Ground-state energy of a 1:1 mixture of point ions with Z = 1 and 2 in 2 dimensions

Classical point ions of the species P and Q, with charges Z = 1 and 2, fill a plane in the proportions 1:1. The pair energy is Z_i Z_j/r. A rigid background of charge density −1 neutralizes them, so a formula unit takes the area 3. Bound E₀, the infimum of the energy per formula unit PQ over all periodic arrangements, with any cell.

Bounds are rounded outwards (lower ones down, upper ones up). Gaps and other differences come from the printed bounds.

Write 1/r = ∫ exp(−τr²) dτ/√(πτ). Each Gaussian is nonnegative and so is its transform, so it contributes at least the larger of 0 and ½[3π/τ − 5], from the mean density and ΣZ² = 5, before the background removes the first term. They cross at τ = (3/5)π. Integrating gives Onsager's smearing bound, E₀ ≥ −2 × 5 × √(3/5) ≥ −7.746.

Neutral crystals can coexist as thick slabs, and their energies add. The table gives Ewald energies per particle. It has the pure crystals and the best compounds tried (overall or for this composition), whose free parameters are tuned within a range.
formula | structure type | if unmixed | change | value, at most
P | triangular | – | – | −1.960515
Q | triangular | – | – | −5.545176
PQ | alternating rows (b/a = 1.3) | −3.752846 | 0.0046 | −3.748248
PQ | checkerboard | −3.752846 | 0.0053 | −3.747507
PQ | honeycomb | −3.752846 | 0.094 | −3.658372
PQ₂ | double rows (b/a = 4.32) | −4.350289 | 0.0026 | −4.347690
P₂Q | centred honeycomb | −3.155402 | −0.0011 | −3.156513
P₂Q | double rows (b/a = 2) | −3.155402 | −0.00011 | −3.155513
P₄Q | squares in squares | −2.677447 | −0.00063 | −2.678081
The lowest combination with the right composition is (1/2) Q + (1/2) P₂Q, with E ≤ −7.5073. Here P₂Q is p6mm with a = 2.149, Q at (0, 0), P at (1/3, 2/3).

More generally, replace each pair energy by a smooth h_ij(r) that is no larger. If the matrix of Fourier transforms ĥ_ij(k) is positive semidefinite, the sum of h over all pairs and self-pairs is a sum of squares over k, so keeping k = 0 alone gives E₀ ≥ [Σ n_i n_j ∫(h_ij − v_ij)/3 − Σ n_i h_ii(0)]/2, where n = 1, 1 and v_ij is the true pair energy. A semidefinite program takes h_ij as a Gaussian-smoothed pair energy plus a polynomial in r² times a Gaussian, and interval arithmetic verifies it. Its dual is the relaxed optimum, a set of neighbour shells (uncertified, and counted only above 0.02 neighbours) that no crystal need have. The table has the nearest shell of each kind of pair. Gaps are relative to the size of the upper bound.
method | P around P | Q around P | Q around Q | lower bound | gap | seconds (per Gaussian width)
Gaussians | – | – | – | −7.746 | 3.2% | –
degree 3 | 0.7 at 1.11 | 4.9 at 1.32 | 2.48 at 1.55 | −7.5295 | 0.30% | 0.2
degree 7 | 0.87 at 1.11 | 4.38 at 1.30 | 2.44 at 1.51 | −7.5200 | 0.17% | 0.2
degree 15 | 0.82 at 1.11 | 4.4 at 1.30 | 2.39 at 1.51 | −7.5195 | 0.16% | 0.5
degree 25 | 0.82 at 1.11 | 4.4 at 1.30 | 2.39 at 1.51 | −7.5194 | 0.16% | 0.9
So −7.5194 ≤ E₀ ≤ −7.5073. For comparison, Q has 6 Q around Q at 1.52; P₂Q has 3 P around P at 1.24, 3 Q around P at 1.24 and 6 Q around Q at 2.15.

Do the species mix? For one species with Z = 1 at density 1, the same method proves an energy ε of at least −1.9605158 per particle. By scaling, a fully separated state, whatever its crystals, has E ≥ Σ n Z^(3/2) ε ≥ −7.5057, and the pure crystals above give E ≤ −7.5056. The combination above is lower, so mixing saves between 0.0016 and 0.0138 per formula unit.